Thermal magnetization of the spin-½ Heisenberg model in a field on the prismatic pentagonal lattice with two types of bond at T = 8

The infinite prismatic pentagonal lattice has sites A, B and C in each cell (x,y). With a bare letter meaning cell 0, the bonds of type 1 are the translates of A–B, A–B(−1,0) and C–C(1,0); those of type 2 are the translates of A–C(0,−1) and B–C. Each site has Pauli matrices σ = (X, Y, Z), and H is the sum of σᵢ·σⱼ over bonds of type 1, −(1/2) σᵢ·σⱼ over bonds of type 2 and −Zᵢ over sites. Bound ⟨Z₁⟩, where spin 1 is on A, in any equilibrium state at temperature T = 8 that has all of H's symmetries.

Bounds are rounded outwards (lower ones down, upper ones up), unless marked "about". Gaps come from the printed numbers.

In equilibrium no local operator a can lower the free energy, which gives the energy–entropy balance ⟨a†[H,a]⟩/T ≥ ⟨a†a⟩ ln(⟨a†a⟩/⟨aa†⟩). The right side is convex, and so at least its tangent (1 + t)⟨a†a⟩ − c⟨aa†⟩ whenever c ≥ eᵗ.

Number the nearby sites 2 = B, 3 = B(−1,0), 4 = C(0,−1), 5 = A(1,0), 6 = C. Then [H, X₁] = −2iZ₁Y₂ + 2iY₁Z₂ − 2iZ₁Y₃ + 2iY₁Z₃ + iZ₁Y₄ − iY₁Z₄ − 2iY₁ and [H, Z₁] = −2iY₁X₂ + 2iX₁Y₂ − 2iY₁X₃ + 2iX₁Y₃ + iY₁X₄ − iX₁Y₄, and so on. Symmetry, with complex conjugation, reduces the averages needed below to m₁ = ⟨Z₁⟩, m₂ = ⟨X₁X₂⟩, m₃ = ⟨Z₁Z₂⟩, m₄ = ⟨X₁X₄⟩, m₅ = ⟨Z₁Z₄⟩, m₆ = ⟨Z₄⟩, m₇ = ⟨X₁X₂Z₄⟩, m₈ = ⟨X₂X₃⟩, m₉ = ⟨X₂X₄⟩, m₁₀ = ⟨X₁Z₂X₄⟩, m₁₁ = ⟨Z₁Z₂Z₃⟩, m₁₂ = ⟨Z₁Z₂Z₄⟩, m₁₃ = ⟨Z₂Z₃⟩ and m₁₄ = ⟨Z₂Z₄⟩. Each inequality is scaled to whole numbers.

For a lower bound:
a = X₂ + iY₂ has ⟨a†a⟩ = 2 − 2m₁, ⟨aa†⟩ = 2 + 2m₁ and ⟨a†[H,a]⟩ = −4 + 12m₁ − 8m₂ − 8m₃ + 2m₄ + 2m₅ − 2m₆, and with t = 1/8, c = 17/15 gives −29 + 361m₁ − 60m₂ − 60m₃ + 15m₄ + 15m₅ − 15m₆ ≥ 0.
a = X₂ + iY₂ − X₁Z₂ − iY₁Z₂ has ⟨a†a⟩ = 4 − 4m₁ − 4m₂, ⟨aa†⟩ = 4 + 4m₁ + 4m₂ and ⟨a†[H,a]⟩ = 16m₁ − 24m₂ − 16m₃ + 8m₄ + 4m₅ − 4m₆ + 4m₇ + 8m₈ − 4m₉ − 4m₁₀, and with t = 1/2, c = 5/3 gives 4 + 88m₁ + 58m₂ − 12m₃ + 6m₄ + 3m₅ − 3m₆ + 3m₇ + 6m₈ − 3m₉ − 3m₁₀ ≥ 0.
a = X₂ + iY₂ + Z₁X₂ + iZ₁Y₂ has ⟨a†a⟩ = 4 − 4m₃, ⟨aa†⟩ = 4 + 8m₁ + 4m₃ and ⟨a†[H,a]⟩ = 8m₁ − 32m₂ − 8m₃ + 8m₄ + 4m₅ − 4m₆ − 8m₁₁ + 4m₁₂ + 8m₁₃ − 4m₁₄, and with t = 1/2, c = 5/3 gives 4 + 86m₁ − 24m₂ + 70m₃ + 6m₄ + 3m₅ − 3m₆ − 6m₁₁ + 3m₁₂ + 6m₁₃ − 3m₁₄ ≥ 0.
The positive operator (1 − X₁X₄)(1 − Y₁Y₄) gives 1 − 2m₄ − m₅ ≥ 0.
Added with weights 5, 7, 5, 72, these make −25 + 2851m₁ − 14m₂ − 34m₃ + 3m₄ + 39m₅ − 111m₆ + 21m₇ + 42m₈ − 21m₉ − 21m₁₀ − 30m₁₁ + 15m₁₂ + 30m₁₃ − 15m₁₄ ≥ 0. As no m exceeds 1 in size, m₁ ≥ −371/2851, about −0.130.

For an upper bound:
a = X₂ − iY₂ has ⟨a†a⟩ = 2 + 2m₁, ⟨aa†⟩ = 2 − 2m₁ and ⟨a†[H,a]⟩ = 4 − 4m₁ − 8m₂ − 8m₃ + 2m₄ + 2m₅ + 2m₆, and with t = 1/2, c = 5/3 gives 10 − 82m₁ − 12m₂ − 12m₃ + 3m₄ + 3m₅ + 3m₆ ≥ 0.
The positive operator (1 + X₁X₃)(1 + Y₁Y₃) gives 1 + 2m₂ − m₃ ≥ 0.
The positive operator (1 − X₁X₄)(1 − Y₁Y₄) gives 1 − 2m₄ − m₅ ≥ 0.
The positive operator (1 − Z₃)(1 − Z₁) gives 1 − 2m₁ + m₃ ≥ 0.
Added with weights 1, 6, 2, 18, these make 36 − 118m₁ − m₄ + m₅ + 3m₆ ≥ 0. As no m exceeds 1 in size, m₁ ≤ 41/118, about 0.347.

Imposing this for every a on k connected sites, at 12 equally spaced t up to ±0.6875, with stationarity and positive density matrices on k + 1 sites, is a semidefinite program. Gaps are relative to the last interval's midpoint, 0.0980.
k | shapes of k sites | unknown averages | m₁ ≥ | m₁ ≤ | gap | time
1 | 2 | 8 | −0.194 | 0.317 | 521% | 0.1 s
2 | 3 | 35 | 0.034 | 0.159 | 128% | 0.3 s
3 | 5 | 233 | 0.060 | 0.136 | 78% | 10 s

At k = 3, the range is [−1.000, 1.000] without the balance inequalities, [0.047, 0.225] with only the negative t, [0.054, 0.136] with only the positive t, and [0.059, 0.138] with four t up to ±0.5625. Leaving out stationarity changes neither end by as much as 0.001. At other temperatures, with the t spaced to suit, it is [0.027, 0.033] at T = 32, [0.046, 0.066] at T = 16, [0.020, 0.263] at T = 4 and [−0.081, 0.387] at T = 2.